Free energy of a spin-1/2 Heisenberg cluster on a 2×4 patch of the triangular lattice

Quantum spins a, b, c, d, e, f, g, h of size 1/2 have H = ΣJ S·S′ = a·b + a·f + c·d + c·h + e·f + g·h − (a·e + b·c + b·f + b·g + c·g + d·h + f·g). With ħ and Boltzmann's constant 1, bound F = −T ln Z at T = 1.

Bounds are rounded outwards (lower ones down, upper ones up), and the gaps between them come from the printed numbers.

There are 2⁸ = 256 states. With X = S(S + 1) = 3/4, the means mₙ of Hⁿ over them are m₁ = 0, m₂ = ΣJ²XX′/3 = (6×(3/4)² + 7×(3/4)²)/3 = 39/16 and, with six triangles, abf, aef, bcg, bfg, cdh and cgh, m₃ = (2/3)ΣΠ(JX) − ΣJ³XX′/6 = (2/3)(−6×27/64) − (−9/16)/6 = −51/32. Exact integer traces give the next ones as 4029/256, −7155/256, 665235/4096, −3705513/8192.

Adding angular momenta, a·(b + f) ≥ −1, −a·e ≥ −1/4, −b·(c + f + g) ≥ −3/4, c·(d + h) ≥ −1, −g·(c + f) ≥ −1/2, −d·h ≥ −1/4, e·f ≥ −3/4 and g·h ≥ −3/4, so H ≥ −21/4. Likewise a·(b + f) ≤ 1/2, −a·e ≤ 3/4, −c·(b + g) ≤ 1, −(b·f + b·g + f·g) ≤ 3/4, c·(d + h) ≤ 1/2, −d·h ≤ 3/4, e·f ≤ 1/4 and g·h ≤ 1/4, so H ≤ 19/4.

Z/256 is the mean over the spectrum of φ(x) = exp(−x), whose derivatives alternate in sign. A Gauss, Radau or Lobatto rule replaces the spectrum by a few weighted nodes with the same first K moments. It fixes none, one or both of those two ends as nodes, and the others are the roots of an orthogonal polynomial. By Hermite's remainder it overestimates Z if it has a node at −21/4, and otherwise underestimates it.
K = 2: Radau gives (13/160) φ(−21/4) + (147/160) φ(13/28) ≈ 15.48 + 0.58, so F ≥ −8.322.
   Radau gives (361/400) φ(−39/76) + (39/400) φ(19/4) ≈ 1.508 + 0.001, so F ≤ −5.956.
K = 3: Lobatto gives (151/3160) φ(−21/4) + 0.9026 φ(1/60) + (141/2840) φ(19/4) ≈ 9.106 + 0.888 + 0.0004, so F ≥ −7.848.
   Gauss, from the roots of 208x² + 136x − 507, gives 0.3975 φ(−1.922) + 0.6025 φ(1.268) ≈ 2.717 + 0.170, so F ≤ −6.605.
K = 4: Radau, from the roots of 1504x² − 324x − 3059, gives 0.01514 φ(−21/4) + 0.50173 φ(−1.3225) + 0.4831 φ(1.538) ≈ 2.885 + 1.883 + 0.104, so F ≥ −7.129.
   Radau, from the roots of 4832x² + 6708x − 9957, gives 0.29913 φ(−2.2886) + 0.6870 φ(0.9004) + 0.01391 φ(19/4) ≈ 2.950 + 0.279 + 0.0001, so F ≤ −6.717.
K = 5: Lobatto, from the roots of 14668x² + 6537x − 29995, gives 0.010235 φ(−21/4) + 0.4085 φ(−1.670) + 0.5744 φ(1.224) + 0.006864 φ(19/4) ≈ 1.950 + 2.170 + 0.169 + 6×10⁻⁵, so F ≥ −7.002.
   Gauss, from the roots of 19424x³ + 30560x² − 105434x − 43533, gives 0.126424 φ(−3.09369) + 0.5564 φ(−0.3810) + 0.3172 φ(1.901) ≈ 2.7887 + 0.8144 + 0.0474, so F ≤ −6.840.
K = 6: Radau, from the roots of x³ + 0.3661x² − 5.168x + 0.2142, gives 0.0045422 φ(−21/4) + 0.20409 φ(−2.4826) + 0.54665 φ(0.04158) + 0.24472 φ(2.075) ≈ 0.866 + 2.443 + 0.524 + 0.031, so F ≥ −6.897.
   Radau, from the roots of x³ + 2.4200x² − 4.2526x − 3.9859, gives 0.092600 φ(−3.3365) + 0.5018 φ(−0.7269) + 0.4033 φ(1.643) + 0.002319 φ(19/4) ≈ 2.604 + 1.038 + 0.078 + 2×10⁻⁵, so F ≤ −6.858.

Twenty traces took 0.02 s. Gaps are relative to −T ln 256 − F, which is 1.33 at the last row's midpoint, and K = 11 is skipped.
K | F ≥ | F ≤ | gap
6 | −6.897 | −6.858 | 2.9%
7 | −6.884 | −6.871 | 0.98%
8 | −6.8753 | −6.8732 | 0.16%
9 | −6.87431 | −6.87382 | 0.037%
10 | −6.873969 | −6.873897 | 0.0054%
12 | −6.8739326 | −6.8739304 | 0.00017%
13 | −6.87393164 | −6.87393126 | 2.9×10⁻⁵%
For the lower bound at K = 6, the bond-by-bond floor −25/4 gives −6.916, and the floor −4.47 from a certified diagonalization gives −6.885.

The susceptibility has χT = tr M²e^(−H/T)/Z, with M = ΣSᶻ. The same rules bound that trace, on the spectrum weighted by M², and it is divided by the opposite bound on Z. The mean of M² over all states is ΣX/3 = 2, that of M²H is (2/9)ΣJXX′ = −1/8, and higher powers of H give 57/16, −289/128, 1097/64, −54921/2048. With K = 12:
T | F ≥ | F ≤ | χT ≥ | χT ≤
4 | −22.501 | −22.500 | 1.986 | 1.987
2 | −11.750 | −11.749 | 1.876 | 1.877
1 | −6.874 | −6.873 | 1.462 | 1.463
1/2 | −5.090 | −5.088 | 0.754 | 0.758
1/4 | −4.65 | −4.56 | 0.21 | 0.40